A sum of squares for the Ising model in a tilted field on a star with four arms

Each site has a spin ½ with Pauli matrices X, Y, Z, and a string is a product of these. Enclose the lowest eigenvalue E₀ of
  (a) H = −3Z₁Z₂ − 3Z₁Z₃ − 3Z₁Z₄ − 3Z₁Z₅ − 3X₁ − 4X₂ − 4X₃ − 4X₄ − 4X₅ − 2Z₁ − Z₂ − Z₃ − Z₄ − Z₅
  (b) H = −Z₁Z₂ − Z₁Z₃ − Z₁Z₄ − Z₁Z₅ − 3X₁ − 2X₂ − 2X₃ − 2X₄ − 2X₅ − Z₁ − Z₂ − Z₃ − Z₄ − Z₅

Bounds are rounded outwards (lower ones down, upper ones up). Unless stated otherwise, percentages come from the rounded numbers as printed.

(a) Giving each term its own lowest eigenvalue, E₀ ≥ −37. The aim is to write the energy as a constant plus squares A†A, whose means cannot be negative. H is unchanged by the site permutations (2 3 4 5) and (2 3). Average the ground state over the group that these generate, and write ≃ between operators that then have equal means. Then H ≃ −12Z₁Z₂ − 3X₁ − 16X₂ − 2Z₁ − 4Z₂. In A†A, two strings with real coefficients leave a cross term only if they commute, and a relative factor i reverses that. Take
  A₁ = 3 + 2Z₁ − 8Z₂ + 6iY₂ − iZ₁Y₂
    A₁†A₁ = 114 − 48Z₂ − 32Z₁Z₂ − 96X₂ + 16Z₁X₂
  A₂ = 8 − 8Z₁Z₅ − 3X₁ − 2Z₁ + 2iY₂ + 2iY₄ + 2iY₅ − 2iZ₁Y₂ − 2iZ₁Y₄ + 4iZ₁Y₅
    A₂†A₂ = 177 − 128Z₁Z₅ − 48X₁ − 32Z₁ + 32Z₅ − 32Z₁X₅ − 64X₅ + 12Y₁Y₂ + 12Y₁Y₄ − 24Y₁Y₅ + 16Y₂Y₄ − 8Y₂Y₅ − 16Z₁Y₂Y₄ + 8Z₁Y₂Y₅ − 8Y₄Y₅ + 8Z₁Y₄Y₅ ≃ 177 − 128Z₁Z₂ − 48X₁ − 32Z₁ + 32Z₂ − 32Z₁X₂ − 64X₂
Let W = 2A₁†A₁ + A₂†A₂, and compare it with the energy term by term:
operator | coefficient in W | in 16H
Z₁Z₂ | 2·(−32) − 128 = −192 | −192
X₁ | −48 | −48
X₂ | 2·(−96) − 64 = −256 | −256
Z₁ | −32 | −32
Z₂ | 2·(−48) + 32 = −64 | −64
Z₁X₂ | 2·16 − 32 = 0 | 0
1 | 2·114 + 177 = 405 | 0
So 16H ≃ W − 405. As ⟨W⟩ ≥ 0, E₀ ≥ −405/16 = −25.3125.

For an upper bound, take these blocks side by side (unnormalized, with Z = 1 on ↑):
  7|↑↑⟩ + 3|↑↓⟩ + |↓↑⟩ + |↓↓⟩ on sites 1 and 5, with ⟨X₁⟩ = 1/3, ⟨Z₁⟩ = 14/15, ⟨X₅⟩ = 11/15, ⟨Z₅⟩ = ⟨Z₁Z₅⟩ = 2/3
  2|↑⟩ + |↓⟩ on site 2, with ⟨X₂⟩ = 4/5, ⟨Z₂⟩ = 3/5
  2|↑⟩ + |↓⟩ on site 3, with ⟨X₃⟩ = 4/5, ⟨Z₃⟩ = 3/5
  2|↑⟩ + |↓⟩ on site 4, with ⟨X₄⟩ = 4/5, ⟨Z₄⟩ = 3/5
A term's mean is the product of its parts' means in the blocks. This gives ⟨H⟩ = −3·(14/15)·(3/5) − 3·(14/15)·(3/5) − 3·(14/15)·(3/5) − 3·(2/3) − 3·(1/3) − 4·(4/5) − 4·(4/5) − 4·(4/5) − 4·(11/15) − 2·(14/15) − 3/5 − 3/5 − 3/5 − 2/3 = −1868/75 ≤ −24.9066.

Hence −25.3125 ≤ E₀ ≤ −24.9066, a gap of 1.6% of the trial energy's depth below the spectrum's mean (at 0). Numerically (uncertified) E₀ ≈ −25.1372, so the upper bound has 57% of the slack. Of the unrounded lower bound's slack in the ground state, in shares rounded to add up, the squares in turn hold 68%, 32%.

(b) Term by term, E₀ ≥ −20. Average as before. Then H ≃ −4Z₁Z₂ − 3X₁ − 8X₂ − Z₁ − 4Z₂. Take
  A₁ = 3 − 2Z₁Z₄ − 2X₁ − Z₁ + iZ₁Y₄
    A₁†A₁ = 19 − 12Z₁Z₄ − 12X₁ − 6Z₁ + 4Z₄ − 4X₄ − 4Y₁Y₄ ≃ 19 − 12Z₁Z₂ − 12X₁ − 6Z₁ + 4Z₂ − 4X₂ − 4Y₁Y₂
  A₂ = 7 − 10X₅ − 2iY₁ − 5iY₅ − iZ₁Y₅
    A₂†A₂ = 179 − 140X₅ − 100Z₅ − 20Z₁Z₅ + 20Y₁Y₅ + 10Z₁ ≃ 179 − 140X₂ − 100Z₂ − 20Z₁Z₂ + 20Y₁Y₂ + 10Z₁
Let W = 5A₁†A₁ + A₂†A₂:
operator | in W | in 20H
Z₁Z₂ | 5·(−12) − 20 = −80 | −80
X₁ | 5·(−12) = −60 | −60
X₂ | 5·(−4) − 140 = −160 | −160
Z₁ | 5·(−6) + 10 = −20 | −20
Z₂ | 5·4 − 100 = −80 | −80
Y₁Y₂ | 5·(−4) + 20 = 0 | 0
1 | 5·19 + 179 = 274 | 0
So 20H ≃ W − 274. Thus E₀ ≥ −137/10 = −13.7.

For an upper bound, take these blocks side by side:
  5|↑↑⟩ + 2|↑↓⟩ + 2|↓↑⟩ + |↓↓⟩ on sites 1 and 5, with ⟨X₁⟩ = ⟨Z₁⟩ = ⟨X₅⟩ = ⟨Z₅⟩ = 12/17, ⟨Z₁Z₅⟩ = 9/17
  2|↑⟩ + |↓⟩ on site 2, with ⟨X₂⟩ = 4/5, ⟨Z₂⟩ = 3/5
  2|↑⟩ + |↓⟩ on site 3, with ⟨X₃⟩ = 4/5, ⟨Z₃⟩ = 3/5
  2|↑⟩ + |↓⟩ on site 4, with ⟨X₄⟩ = 4/5, ⟨Z₄⟩ = 3/5
This gives ⟨H⟩ = −(12/17)·(3/5) − (12/17)·(3/5) − (12/17)·(3/5) − 9/17 − 3·(12/17) − 2·(4/5) − 2·(4/5) − 2·(4/5) − 2·(12/17) − 12/17 − 3/5 − 3/5 − 3/5 − 12/17 = −1134/85 ≤ −13.3411.

Hence −13.7 ≤ E₀ ≤ −13.3411, a gap of 2.7% of the trial energy's depth below the spectrum's mean (at 0). Numerically E₀ ≈ −13.4476, so the lower bound has 70% of the slack. The squares hold 31%, 69%.